Exactly solvable pieces for the spin-5/2 Heisenberg model on the tetragonal lattice, J = (1, 1/2)

Spins 5/2 sit on the infinite tetragonal lattice (square layers in a simple stack). Its 3D cell has one site (A), and A(1,0,0) is A shifted by (1,0,0) cells. Each cell's three bonds form two symmetry classes:
class 1, J₁ = 1: A–A(1,0,0), A–A(0,1,0) (in a layer, making sheets)
class 2, J₂ = 1/2: A–A(0,0,1) (between layers, making chains)
H = Σ J Sᵢ·Sⱼ counts each bond once, with ħ = 1. Bound the ground-state energy per site, e.

Decimal bounds are rounded outwards (lower ones down, upper ones up). Gaps and percentages come from the printed numbers.

Let cₖ be the mean of ⟨S·S⟩ over class k. The classes have 2 and 1 bonds per site, so e = 2c₁ + (1/2)c₂. An operator inequality on a small piece, averaged over its symmetry copies, constrains c₁ and c₂ in any state. Minimizing e under such constraints gives a lower bound. A piece's sites are numbered as listed, and a sum of spins shares its letter with its quantum number.

Single bonds allow −35/4 ≤ c₁, c₂ ≤ 25/4, so e ≥ −175/8, with the optimum c = (−35/4, −35/4).

Stars.
(a) On the four-arm star {A, A(1,0,0), A(−1,0,0), A(0,1,0), A(0,−1,0)}, K = S₂+S₃+S₄+S₅ and T = S₁+K give S₁·K = (1/2)T(T+1) − (1/2)K(K+1) − 35/8, with minimum −55/2 at (K, T) = (10, 15/2) (next −25 at (9, 13/2), then −45/2 at (8, 11/2)). Its four bonds of class 1 give 4c₁ ≥ −55/2, which the last optimum's −35 violates.
(b) On the six-arm star {A, A(1,0,0), A(−1,0,0), A(0,1,0), A(0,−1,0), A(0,0,1), A(0,0,−1)}, K = S₂+…+S₇ and T = S₁+K give S₁·K = (1/2)T(T+1) − (1/2)K(K+1) − 35/8, with minimum −40 at (K, T) = (15, 25/2) (next −75/2 at (14, 23/2), then −35 at (13, 21/2)). Its bonds 1–2, 1–3, 1–4, 1–5 (class 1) and 1–6, 1–7 (class 2) give 4c₁ + 2c₂ ≥ −40, which the last optimum's −105/2 violates.
By (a) and (b), e = (1/4)(4c₁) + (1/4)(4c₁ + 2c₂) ≥ −55/8 − 10 = −135/8, now at c = (−55/8, −25/4).

Complete multipartite pieces.
(c) On the square {A, A(1,1,0), A(1,0,0), A(0,1,0)} (opposite corners first), K = S₁+S₂, L = S₃+S₄ and T = K+L give K·L = (1/2)T(T+1) − (1/2)L(L+1) − (1/2)K(K+1), with minimum −30 at (K, L, T) = (5, 5, 0) (next −29 at (5, 5, 1)). Its four bonds of class 1 give 4c₁ ≥ −30, which the last optimum's −55/2 satisfies.
They gain nothing, as c = (−55/8, −25/4) still satisfies both inequalities kept for these pieces. The other is 2c₁ + 2c₂ ≥ −30, from equal weights on the square {A, A(1,0,1), A(1,0,0), A(0,0,1)} (opposite corners first).

Trial states give upper bounds.
Put A up, reversing with each step along the first, second or third axis. Then 2 of 2 and 1 of 1 bonds are antiparallel, so c = (−25/4, −25/4) and e ≤ −125/8 = −15.625.
On each antiparallel bond, with i up and j down, now apply exp(−2iθ SˣᵢSʸⱼ), and write s = sin θ, u = cos θ. These gates commute, and a partner of spin S shortens a site's mean spin by u^(2S). Summing 2S over a site's partners gives m = 30. With g = uᵐ⁻¹, a gated bond's ⟨S·S⟩ is multiplied by gᵢgⱼ + s(gᵢ + gⱼ):
  c₁ = −(25/4)u⁵⁸ − (25/2)su²⁹
  c₂ = −(25/4)u⁵⁸ − (25/2)su²⁹
At s = 0.03, c ≈ (−6.45905, −6.45905) and e ≤ −16.1476.

Each row keeps the pieces above it, except in the last column. Gaps run from the exact fractions above to the −16.1476 of the gated state, relative to its magnitude.
pieces added | inequalities kept for these pieces (the strongest for each left side) | e ≥ | gap | e ≥ from these and single bonds
single bonds | 4 | −21.8750 | 35% | −21.8750
stars | 6 | −16.8750 | 4.5% | −16.8750
complete multipartite pieces | 2 | −16.8750 | 4.5% | −18.7500
The last column also rests on:
  for complete multipartite pieces, e = (3/8)(4c₁) + (1/4)(2c₁ + 2c₂) ≥ −45/4 − 15/2 = −75/4
Of the inequalities kept in all rows together, four aren't printed above, as no bound in the table needs them.

So −16.8750 ≤ e ≤ −16.1476. The gated state leaves slack 1.6638 in (a) and 1.2457 in (b). Multiplied by 1/4 and 1/4, that is 57% and 43% of the gap of 0.7274. With e ≤ −16.1476, single bonds and the lettered inequalities force −6.875 ≤ c₁ ≤ −6.147; −7.705 ≤ c₂ ≤ −4.795.

Varying J₂ alone also uses:
  2c₁ + 2c₂ ≥ −55/2, from equal weights on the four-arm star {A, A(1,0,0), A(−1,0,0), A(0,0,1), A(0,0,−1)}
The bound is then a broken line:
J₂ | optimal c | e ≥
0 to 1 | (−55/8, −25/4) | −55/4 − (25/4)J₂
1 to 2 | (−25/4, −15/2) | −25/2 − (15/2)J₂